Bounds on the strength of the ⁴A₂ → ⁴B₂ line of quartet BSi

BSi has a bond of 1.91 Å, with z pointing from B to Si. Ĥ is the Coulomb Hamiltonian of 7 electrons (12 more are frozen) in 8 orbitals: 5σ² 6σ² 7σ¹ 2π² of Hartree–Fock (ROHF) in cc-pVTZ, and the 3 virtual combinations closest to the STO-3G space. Its rounded integrals define a finite-basis problem, not the continuum one. Energies are in mEh, with totals counted from E(ROHF) = −313.473 Eh. The spin-averaged Fock levels are 5σ −673 (56% on Si), 6σ −406 (77% on Si), 7σ −156 (90% on B), 2π −144, 3π 228 and 8σ 543 (57% on Si). Percentages are uncertified weights of orbitals on atoms and, below, of vectors in excitations i → a of the ROHF determinant (only the largest are listed). The active orbitals are then relaxed to minimize the mean energy of the two states below (CASSCF), and keep their names.

ψ₀ is the lowest of 352 ⁴A₂ states and ψ₁ the lowest of 336 ⁴B₂ states (in C₂v), ω above it. In the full point group, either may be one component of a degenerate level. Bound T = |⟨ψ₁|Σx|ψ₀⟩|, with the sum over electrons, in bohr, and this component's oscillator strength f = ⅔ωT² (ω in Eh), given sharp floors under the next level of each symmetry. The trial pairs φ₀, φ₁ start from the determinant with ROHF's occupations and its best combination of single excitations (rank 0/1), and are improved by the Ritz method in their Krylov spaces. Bounds are rounded outwards. Widths are taken from the printed bounds; other table entries, intermediate steps and diagnostics use unrounded values.

As an exception, the bounds on f come from the printed ones on T and ω. The sines s₀ and s₁ and the margin e are rounded up, and the percentage after “at least” down.

ψ₁ is 69% 6σ → 2π, 10% 6σ → 3π and 9.2% 7σ → 3π. The second levels, rounded down and proved by untimed Cholesky factorizations, are β = 54 for ⁴A₂ (52% 6σ → 7σ) and 75 for ⁴B₂ (51% 7σ → 3π). Filling the highest eigenvalues of x in these orbitals, 1.4, 1.11, 0, 0 and 0, with 7 electrons gives ‖Σx‖ ≤ 5.1.

A trial state with mean energy E and spread σ is within an angle tan θ ≤ σ/(β − E) of its target; call the resulting sines s₀ and s₁. Let t = |⟨φ₁|Σx|φ₀⟩|, and let Δ_j = √(‖Σx φ_j‖² − t²) be the size of whatever else the operator makes of φ_j. Splitting each ψ along and across its φ, Cauchy–Schwarz puts T within e = s₁Δ₀ + s₀Δ₁ + s₀s₁‖Σx‖ of t cos θ₀ cos θ₁.

At Krylov 12, tan θ₀ ≤ 0.9909/(54 + 59.6794) and tan θ₁ ≤ 2.143/(75 − 16.4988), so s₀ = 0.00872 and s₁ = 0.0367. There t = 0.1064, Δ₀ = 1.79 (56% 6σ → 3π and 30% 5σ → 2π) and Δ₁ = 1.28 (44% 6σ² → 2π 3π and 10% 6σ → 8σ). So e = 0.0367×1.79 + 0.00872×1.28 + 0.00872×0.0367×5.1 ≈ 0.0785, and T lies between 0.9993×0.1064 − e and 0.1064 + e, in [0.02, 0.19]. Temple's corrections σ²/(β − E) are 0.00864 and 0.0785, which put ω in [76.099, 76.187] about E₁ − E₀ = 76.1782.
trial pair | dimensions | ms | t | Δ₀ | Δ₁ | s₀ | s₁ | T | ω | f
rank 0/1 | 1/12 | 0.3 | 0.2018 | 2.04 | 1.44 | no bound, as E > β | – | – | – | –
Krylov 2 | 2/2 | 0.7 | 0.2019 | 1.86 | 1.35 | 0.692 | 0.918 | [0, 6.1] | [−144, 173] | ≤ 4.3
Krylov 4 | 4/4 | 1 | 0.1600 | 1.78 | 1.30 | 0.237 | 0.581 | [0, 2.2] | [48, 84] | [0, 0.28]
Krylov 6 | 6/6 | 2 | 0.1199 | 1.79 | 1.29 | 0.163 | 0.279 | [0, 1.1] | [71.3, 79.4] | [0, 0.065]
Krylov 8 | 8/8 | 2 | 0.1022 | 1.79 | 1.29 | 0.0731 | 0.155 | [0, 0.54] | [74.8, 76.9] | [0, 0.015]
Krylov 12 | 12/12 | 3 | 0.1064 | 1.79 | 1.28 | 0.00872 | 0.0367 | [0.02, 0.19] | [76.099, 76.187] | [0, 0.0019]
Krylov 16 | 16/16 | 4 | 0.1089 | 1.79 | 1.28 | 0.00141 | 0.0116 | [0.086, 0.132] | [76.161, 76.171] | [0.00037, 0.00089]
Krylov 24 | 24/24 | 5 | 0.1089 | 1.79 | 1.28 | 3.08×10⁻⁵ | 0.000624 | [0.1077, 0.1101] | [76.168, 76.169] | [0.000588, 0.000616]

At Krylov 24, 97% of e comes from the upper state's angle alone; the upper state is 59 below its β, and the lower one 114. T's interval, of first order in the errors, is 2.2% of its middle wide, while ω's, of second order, is 0.0013%. This space has no diffuse or outer correlating orbitals, so the real line can lie far from the model's. The starting pair gives f = 0.00212, at least 244% too high.

Varying B–Si, with new orbitals, Krylov 24 gives (omitting any geometry where the exact T or ω is too small, or ψ₁ is far from the starting φ₁):
B–Si | upper state | s₀ | s₁ | T | ω
1.70 Å | 78% 6σ → 2π and 11% 6σ → 3π | 7.40×10⁻⁶ | 6.02×10⁻⁵ | [0.12972, 0.12997] | [60.106, 60.107]
1.91 Å | 69% 6σ → 2π and 10% 6σ → 3π | 3.08×10⁻⁵ | 0.000624 | [0.1077, 0.1101] | [76.168, 76.169]
2.20 Å | 53% 7σ → 3π and 24% 6σ → 2π | 3.32×10⁻⁵ | 0.00250 | [0.0462, 0.0555] | [80.579, 80.581]

So T falls at each step from 1.70 Å to 2.20 Å. The energy ω rises at each step from 1.70 Å to 2.20 Å.